Two qubits with ZZ coupling, and two modes with anisotropic coupling

With Pauli matrices X, Y, Z and untruncated oscillators a and b, in units of a's quantum,
H = 1.5(Z₁ + Z₂) + Z₁Z₂ + a†a + b†b + [(0.6(X₁ + X₂) − 0.3i(Y₁ + Y₂))a† + h.c.] + [(0.6(X₁ − X₂) + 0.3i(Y₁ − Y₂))b† + h.c.].
Bound the ground energy E from below, by sums of squares and by constraints on the ground state's moments.

Bounds are rounded outwards (lower ones down, upper ones up). Gaps and percentages come from the printed numbers, unless stated otherwise.

H is real and commutes with Z₁Z₂(−1)^(a†a + b†b) and the relabelling (2 → 1, 1 → 2, b → −b). A Ritz state with up to 12 quanta gives E ≤ −2.8682152, which is S ≈ 0.868 below the uncoupled level at −2.000. Dropping the squares A†A with A = 0.6(X₁ + X₂) − 0.3i(Y₁ + Y₂) + a and A†A with A = 0.6(X₁ − X₂) + 0.3i(Y₁ − Y₂) + b leaves −1.8 + 1.5(Z₁ + Z₂) + Z₁Z₂, so E ≥ −3.8000, a gap of 1.1 S.

Any other squares A†A may be dropped too, if what remains acts on the qubits alone. Letting A combine a, a†, b, b† and qubit operators of the same symmetry gives −3.0187, closing 84% of that gap. Further terms in A, the best pair first, with the runners-up in brackets:
Z₁Z₂b and Z₁Z₂b†: −2.9577, 90% closed (in their place, the pair with Z₁Z₂a would reach about −3.0161 and that with Y₁Y₂a −3.0164).
(Z₁b − Z₂b) and (Z₁b† − Z₂b†): −2.9160, 95% closed (in their place, the pair with X₁X₂b would reach about −2.9266 and that with Y₁Y₂b −2.9266).
(Z₁b + Z₂b) and (Z₁b† + Z₂b†): −2.8963, 97% closed (in their place, the pair with X₁X₂b would reach about −2.9042 and that with Y₁Y₂b −2.9042).
(i(X₁Y₂b + Y₁X₂b)) and (i(X₁Y₂b† + Y₁X₂b†)): −2.8897, 98% closed (in their place, the pair with X₁X₂b would reach about −2.8905 and that with Y₁Y₂b −2.8905).
(i(X₁Y₂b − Y₁X₂b)) and (i(X₁Y₂b† − Y₁X₂b†)): −2.8867, 98% closed (in their place, the pair with Z₁Z₂a would reach about −2.8868 and that with X₁X₂a −2.8884).

Pruned and rounded, such a certificate is H = R + Σ Qᵢⱼvᵢ†vⱼ, with Q positive semidefinite and given by its lower triangle:
v = (X₁ + X₂, i(Y₁ + Y₂), a),
Q = [0.361; −0.18, 0.091; 0.6, −0.3, 1].
v = (X₁ − X₂, i(Y₁ − Y₂), X₁Z₂ − Z₁X₂, i(Y₁Z₂ − Z₁Y₂), b, b†, Z₁Z₂b, Z₁Z₂b†),
Q = [0.275; −0.183, 0.176; 0.102, −0.095, 0.176; −0.13, 0.102, −0.183, 0.275; 0.156, 0.016, −0.013, −0.019, 0.368; 0.144, −0.134, 0.013, −0.019, 0, 0.132; −0.019, −0.013, 0.016, 0.156, −0.051, 0, 0.368; −0.019, 0.013, −0.134, 0.144, 0, 0.051, 0, 0.132].
Expanding reproduces H's terms with oscillators, here up to adjoints and relabelling:
X₁a: 0.6
iY₁a: 0.3
X₁b: 0.156 + 0.144 + 0.156 + 0.144 = 0.6
iY₁b: −0.016 − 0.134 − 0.016 − 0.134 = −0.3
a†a: 1
b†b: 0.368 + 0.132 + 0.368 + 0.132 = 1
X₁Z₂b: −0.013 + 0.013 − 0.013 + 0.013 = 0
iY₁Z₂b: 0.019 − 0.019 + 0.019 − 0.019 = 0
Z₁Z₂b†b: −2·0.051 + 2·0.051 = 0
What remains is R = −2.972 − 0.002(X₁X₂ − Y₁Y₂ + Z₁Z₂), whose lowest eigenvalue gives E ≥ −2.978. This short version closes 88% of the first gap.

Allowing every A that is linear in the oscillators is the same as minimizing ⟨H⟩ over moments of degree 2 with all ⟨A†A⟩ ≥ 0, and gives −2.8842. An eigenstate also has ⟨[H, O]⟩ = 0, which that optimum violates. Of the most violated cases, these four gain most, with shares from unrounded bounds:
[H, X₁a] = −0.6 − 0.3Z₁ − 0.6X₁X₂ + 0.3iX₁Y₂ − X₁a + 3iY₁a + 2iY₁Z₂a + 0.6(Z₁a² − Z₁a†a − Z₁ab + Z₁b†a) has the mean 0.040. Imposed alone, it closes 10% of what is left.
[H, iY₁Z₂a] = −0.3Z₂ + 0.3iY₁X₂ + 0.6(Y₁Y₂ − Z₁Z₂) + 2X₁a + 3X₁Z₂a − iY₁Z₂a − 0.6i(Y₁X₂a² − Y₁X₂a†a + Y₁X₂ab − Y₁X₂b†a) + 1.2(Y₁Y₂a² + Y₁Y₂a†a − Z₁Z₂a² − Z₁Z₂a†a − Y₁Y₂ab − Y₁Y₂b†a − Z₁Z₂ab − Z₁Z₂b†a) has the mean −0.043. Imposed alone, it closes 1.3% of what is left.
[H, X₁b] = −0.6 + 0.3Z₁ + 0.6X₁X₂ + 0.3iX₁Y₂ − X₁b + 3iY₁b + 2iY₁Z₂b + 0.6(Z₁ab − Z₁a†b − Z₁b² + Z₁b†b) has the mean 0.018. Imposed alone, it closes 1.1% of what is left.
[H, X₁Z₂b] = −0.6Z₂ + 0.3(X₁X₂ + Z₁Z₂) + 0.6iX₁Y₂ + 2iY₁b − X₁Z₂b + 3iY₁Z₂b − 0.6(X₁X₂ab − X₁X₂a†b − Z₁Z₂ab + Z₁Z₂a†b + X₁X₂b² − X₁X₂b†b + Z₁Z₂b² − Z₁Z₂b†b) − 1.2i(X₁Y₂ab + X₁Y₂a†b − X₁Y₂b² − X₁Y₂b†b) has the mean −0.025. Imposed alone, it closes under 1% of what is left.
A ground state has ⟨O†[H, O]⟩ ≥ 0 as well, since O cannot lower its energy. The cases that limit the fourth moments are
O = a²: ⟨1.2(X₁a†²a + X₂a†²a) − 0.6i(Y₁a†²a + Y₂a†²a) + 2a†²a²⟩ ≤ 0.
O = ab: ⟨0.6(X₁a†b†a − X₂a†b†a + X₁a†b†b + X₂a†b†b) + 0.3i(Y₁a†b†a − Y₂a†b†a − Y₁a†b†b − Y₂a†b†b) + 2a†b†ab⟩ ≤ 0.
O = b²: ⟨1.2(X₁b†²b − X₂b†²b) + 0.6i(Y₁b†²b − Y₂b†²b) + 2b†²b²⟩ ≤ 0.

In the table O runs over the products whose commutator fits the degree, and ⟨Oᵢ†[H, Oⱼ]⟩ is a positive matrix.
constraints | moments | lower bound | gap/S | time
degree 2: squares | 38 | −2.8842 | 0.018 | 20 ms
and [H, O] | 38 | −2.8765 | 0.0095 | 20 ms
and O†[H, O] | 38 | −2.8765 | 0.0095 | 40 ms
degree 4: squares alone | 157 | −2.8842 | 0.018 | 0.1 s
and O†[H, O] for O = a², ab, b² | 157 | −2.86890 | 7.9e-4 | 60 ms
and [H, O] | 157 | −2.86861 | 4.5e-4 | 0.1 s
and O†[H, O] | 157 | −2.8682208 | 6.5e-6 | 0.5 s
Squares of degree 4 alone gain nothing, as their quartic terms cannot cancel. The solver's residuals are bounded with the ground state's ‖aᵏψ‖ ≤ 1.8ᵏ and ‖bᵏψ‖ ≤ 1.8ᵏ, which follow from taking those powers for O. Maximizing ⟨H⟩ under the last row's constraints gives E ≤ −2.8650 with no trial state.

With ⟨H⟩ held below the Ritz bound, the sixth row encloses these moments of the equal mixture of ground states:
moment | first row's optimum (uncertified) | proved
⟨Z₁⟩ | −0.671 | [−0.683, −0.681]
⟨Z₁Z₂⟩ | 0.400 | [0.414, 0.418]
⟨X₁a⟩ | −0.279 | [−0.238, −0.232]
⟨iY₁a⟩ | 0.112 | [0.1046, 0.1056]
⟨X₁b⟩ | −0.438 | [−0.437, −0.433]
⟨iY₁b⟩ | 0.240 | [0.2398, 0.2408]
⟨a²⟩ | 0.402 | [0.342, 0.349]
⟨a†a⟩ | 0.241 | [0.179, 0.186]
⟨b†b⟩ | 0.365 | [0.346, 0.352]